Relaxation rate of a birth–death process with self-repressed production

A count n = 0, 1, 2, … rises by one at rate b(n) = n + 4/(n + 1) (division + self-repressed production) and falls by one at rate d(n) = 0.1n(n − 1) + 0.5 min(n, 1) (pairwise competition + service). Bound the generator's gap Δ, with no cut-off on n.

Bounds are rounded outwards (lower ones down, upper ones up), and the constant B in Hardy's inequality is rounded up. Percentages come from the printed bounds.

For any observable f, the differences f(n+1) − f(n) decay under a tridiagonal matrix whose row n is −d(n), a(n) = b(n) + d(n+1), −b(n+1). Constants drop out, so its lowest level is Δ. A positive trial vector with successive ratios v(n) gives Chen's Barta-type bound Δ ≥ inf κ(n), κ = a(n) − d(n)/v(n−1) − b(n+1)v(n).
With v = 1, κ = (n³ − 2n² − 13n + 10)/[5(n + 1)(n + 2)] for n ≥ 1, and runs 1.5, −2/15, −4/15, −0.2, −1/15, 2/21, …. Its least value is at n = 2, and gives no bound.

From π(n+1)/π(n) = b(n)/d(n+1), the equilibrium π runs 0.000087, 0.00070, 0.0030, 0.0091, 0.021, 0.041, 0.066, 0.093, 0.114, 0.125, 0.124, 0.111, 0.092, 0.070, 0.050, 0.033, 0.021, 0.012, 0.0067, 0.0035, …, with median 10. Hardy's inequality gives Δ ≥ 1/(4B), where B is the largest product of a tail's probability and the resistance Σ1/(πb) between it and the median. From the unrounded π, the largest on each side are 0.1413 × 5.627 for n ≤ 6 and 0.2000 × 2.454 for n ≥ 13. So Δ ≥ 1/(4 × 0.796) ≥ 0.314.

To force κ ≥ x, take p(n) = b(n+1)v(n) from the pivots p(n) = a(n) − x − b(n)d(n)/p(n−1). Long values of b, d and a are shown to five digits, but used unrounded:
n | b | d | a | p at x = 0.8, rounded down | at 0.81, up
0 | 4 | 0 | 4.5 | 3.7 | 3.69
1 | 3 | 0.5 | 3.7 | 2.494 | 2.484
2 | 10/3 | 0.7 | 133/30 | 2.697 | 2.684
3 | 4 | 1.1 | 5.7 | 3.268 | 3.251
4 | 4.8 | 1.7 | 7.3 | 4.003 | 3.981
5 | 17/3 | 2.5 | 55/6 | 4.827 | 4.799
6 | 46/7 | 3.5 | 789/70 | 5.706 | 5.669
7 | 7.5 | 4.7 | 13.6 | 6.622 | 6.572
8 | 76/9 | 6.1 | 1453/90 | 7.565 | 7.497
9 | 9.4 | 7.7 | 18.9 | 8.532 | 8.436
10 | 114/11 | 9.5 | 481/22 | 9.524 | 9.383
11 | 34/3 | 11.5 | 751/30 | 10.54 | 10.34
12 | 160/13 | 13.7 | 3693/130 | 11.61 | 11.3
13 | 93/7 | 16.1 | 2239/70 | 12.76 | 12.25
14 | 214/15 | 18.7 | 1073/30 | 14.05 | 13.18
15 | 15.25 | 21.5 | 39.75 | 15.61 | 14.07
16 | 276/17 | 24.5 | 7469/170 | 17.65 | 14.86
17 | 155/9 | 27.7 | 4349/90 | – | 15.41
18 | 346/19 | 31.1 | 52.911 | – | 15.35
19 | 19.2 | 34.7 | 57.7 | – | 13.49
20 | 424/21 | 38.5 | 2633/42 | – | 4.258
21 | 233/11 | 42.5 | 7467/110 | – | −144.3
As p(16) ≥ b(17), continue with v = 1. Then κ(17 + j) − 0.8 ≥ (j³ + 45j² + 638j + 2756)/[5(j + 18)(j + 19)] ≥ 0, so Δ ≥ 0.8. The pivot −144.3 shows that a finite block has a level at or below 0.81, so Δ ≤ 0.81.

The same two tests, with x optimized:
pivots kept | tail v | Δ ≥ | Δ ≤ | width over the best upper bound | seconds
4 | 1 | none | 1.72 | – | 0.1
8 | 1 | 0.273 | 1.16 | 110% | 0.1
12 | 1 | 0.679 | 0.931 | 31% | 0.1
15 | 1 | 0.785 | 0.848 | 7.8% | 0.1
19 | 1 | 0.8069 | 0.8125 | 0.69% | 0.1
23 | 1 | 0.808062 | 0.80830 | 0.029% | 0.1
27 | 1 | 0.808096 | 0.808102 | <0.001% | 0.1

So 0.808096 ≤ Δ ≤ 0.808102, a width of under 0.001% of the upper bound. Hardy reaches 39% of that bound. The test function n has ⟨b⟩/Var n ≈ 10.3/10.1, about 1.26 times that bound (uncertified).